Bose–Hubbard model on the two-leg ladder at fixed chemical potential: moment bootstrap

Each site of the infinite two-leg ladder holds any number of bosons, n = b†b. A site has 2 leg bonds and 1 rung bond.
H = −Σ_leg (b_i†b_j + h.c.) − Σ_rung (b_i†b_j + h.c.) + 4 Σ n_i(n_i − 1) − 8 Σ n_i.
Bound e, the lowest energy per site over all particle numbers.

Bounds and proved ranges are rounded outwards (lower ends down, upper ends up). Gaps come from the rounded bounds.

For a first lower bound, dropping (b_i − b_j)†(b_i − b_j) ≥ 0 from every bond leaves 4n(n − 1) − 11n on each site. For n = 0, 1, 2, … this convex function starts 0, −11, −14, −9, 4, so e ≥ −14.

Trial states give the upper bounds −10.768 from a mean-field product with ⟨n⟩ = 1.73 and |⟨b⟩| = 1.14; −10.890 from a product of clusters of 4 sites; −10.922, −10.985, −10.999 and −11.002 from matrix-product states of bond dimension 2, 4, 8 and 12.

The bootstrap works with the moments of a large periodic lattice's ground state, which stays a ground state when averaged over the space group, complex conjugation and the global phase. Let 1 be a neighbour of site 0 across a leg bond and 2 be a neighbour across a rung bond, and average over the choices. Then
e = −8⟨n⟩ + 4⟨b†²b²⟩ − 2⟨b₀†b₁⟩ − ⟨b₀†b₂⟩.
Minimizing this under constraints that the ground state obeys gives a lower bound. For any operators O, the matrix ⟨O†O′⟩ is positive (positivity), and ⟨[H, O]⟩ = 0 (stationarity). As no O can lower the energy, the matrix G(O, O′) = ½⟨O†[H, O′] + O′†[H, O]⟩ is positive too (stability). For example,
G(b, b) = 8⟨n⟩ − 8⟨b†²b²⟩ + 2⟨b₀†b₁⟩ + ⟨b₀†b₂⟩
G(b†, b†) = −8 + 8⟨n⟩ + 8⟨b†²b²⟩ − 2⟨b₀†b₁⟩ − ⟨b₀†b₂⟩
G(n, n) = 2⟨b₀†b₁⟩ + ⟨b₀†b₂⟩
G(b², b²) = 8⟨b†²b²⟩ − 16⟨b†³b³⟩ + 4⟨b₀†²b₀b₁⟩ + 2⟨b₀†²b₀b₂⟩
G(b†b², b†b²) = −16⟨b†³b³⟩ − 8⟨b†⁴b⁴⟩ + 4⟨b₀†²b₀b₁⟩ + 2⟨b₀†²b₀b₂⟩ + 2⟨b₀†³b₀²b₁⟩ + ⟨b₀†³b₀²b₂⟩
G(b†², b†²) = −16 + 64⟨n⟩ + 88⟨b†²b²⟩ + 16⟨b†³b³⟩ − 8⟨b₀†b₁⟩ − 4⟨b₀†b₂⟩ − 4⟨b₀†²b₀b₁⟩ − 2⟨b₀†²b₀b₂⟩
G(b, b†b²) = −8⟨b†³b³⟩ + 2⟨b₀†²b₀b₁⟩ + ⟨b₀†²b₀b₂⟩

The first rung is positivity for the operators 1, b₀², b₀³, and b, b† and n on site 0 and its 3 neighbours. Later rungs add stationarity and stability, which grow with the moments in use, and these groups of operators with their adjoints (not counting any that the first rung has):
hops (6 operators): b_i†b_j, n_j on bonds at site 0
far (48 operators): b within seven steps
two-step (14 operators): b_i†b_k for two-step paths that contain site 0
cubics (32 operators): b_i, n_i b_i, n_i b_j, b_i†b_j² on the hops' bonds
pairs (13 operators): b_i², b_i b_j there
quartics (19 operators): b_i†²b_i², b_i†²b_i b_j, n_i n_j there
integers: ⟨O†(n₀ − m)(n₀ − m − 1)O′⟩ is positive, for m = 0…3 and O of degree 2 or less
Each dual certificate is checked in interval arithmetic. Its residual is controlled by a priori bounds ⟨b†ᵏbᵏ⟩ ≤ 2.4, 3.3, 3.3, 2.2, … for k = 1, 2, …, which follow from G(bᵏ, bᵏ) ≥ 0.

Each row keeps the earlier constraints. Where there was a choice, the first column shows the gap that each candidate would leave, and the best was taken. Gaps to −11.002 are relative to the size of the best trial state's hopping energy, which is 4.07.
gap if added | added | moments | largest matrix | e ≥ | gap | seconds (other candidates excluded)
– | first rung | 11 | 5 | −14.063 | 75% | 0.01
– | stationarity and stability | 17 | 5 | −14.063 | 75% | 0.02
hops 17%, far 75%, two-step 44%, cubics 25%, pairs 75%, quartics 53%, integers 74% | hops | 67 | 11 | −11.677 | 17% | 0.04
far 17%, two-step 12%, cubics 12%, pairs 13%, quartics 9.6%, integers 17% | quartics | 157 | 30 | −11.391 | 9.6% | 0.1
far 9.5%, two-step 6.5%, cubics 8.6%, pairs 9.6%, integers 9.0% | two-step | 262 | 44 | −11.266 | 6.5% | 0.1
far 6.4%, cubics 5.7%, pairs 6.4%, integers 6.1% | cubics | 406 | 44 | −11.235 | 5.7% | 0.3
far 3.8%, pairs 5.7%, integers 5.1% | far | 887 | 44 | −11.156 | 3.8% | 2
pairs 3.8%, integers 3.4% | integers | 895 | 44 | −11.142 | 3.4% | 2
– | pairs | 895 | 44 | −11.141 | 3.4% | 2
The last rung has 133 stationarity equations. Its gap is 9.9% without stability, 6.6% without quartics, 6.0% without hops, 6.0% without cubics, 5.1% without far, 4.9% without two-step, 3.8% without integers, 3.7% without stationarity and still 3.4% without pairs.

Some optimal moments of the first and last rungs follow. They are uncertified, and quantities at an optimum use their unrounded values. Extremizing a moment on the last rung, with the energy held below the best trial state's, proves a range for it. A dash marks a first-rung moment that isn't in e.
moment | first rung | last rung | proved range
⟨n⟩ | 1.87 | 1.75 | 1.62 to 1.87
⟨b†²b²⟩ | 1.64 | 1.72 | 1.41 to 2.04
⟨b₀†b₁⟩ | 1.87 | 1.35 | 1.17 to 1.48
⟨b₀†b₂⟩ | 1.87 | 1.36 | 1.12 to 1.51
⟨n₀n₁⟩ | – | 2.95 | 2.50 to 3.37
⟨b†³b³⟩ | – | 0.65 | 0.40 to 0.96
At the last optimum, G(b, b†b²)² ≤ G(b, b) G(b†b², b†b²) reads 0.241² ≤ 4.26 × 2.53. The density is strictly between 1 and 2, which excludes a Mott insulator of integer filling. In all, −11.141 ≤ e ≤ −11.002. Fitted to the last rung's moments, the operator A ≈ b₀ + 0.99n₀b₀ − 0.76 Σ_leg b_j − 0.79 Σ_rung b_j + 0.2n₀ Σ_leg b_j + 0.23n₀ Σ_rung b_j − 0.27 Σ_leg n_j b_j − 0.23 Σ_rung n_j b_j has ⟨A†A⟩ = 0.041 before rounding, against 1.7 for its first term alone, so its square is a nearly tight constraint.

With stationarity, stability, hops, quartics and two-step added, at other chemical potentials:
coefficient of Σ n | e ≥ | trial state's e | ⟨n⟩
−4 | −5.31 | −5.11 | 0.98 to 1.40
−6 | −8.02 | −7.78 | 1.23 to 1.67
−10 | −15.02 | −14.74 | 1.74 to 2.18
−12 | −19.29 | −18.99 | 2.00 to 2.44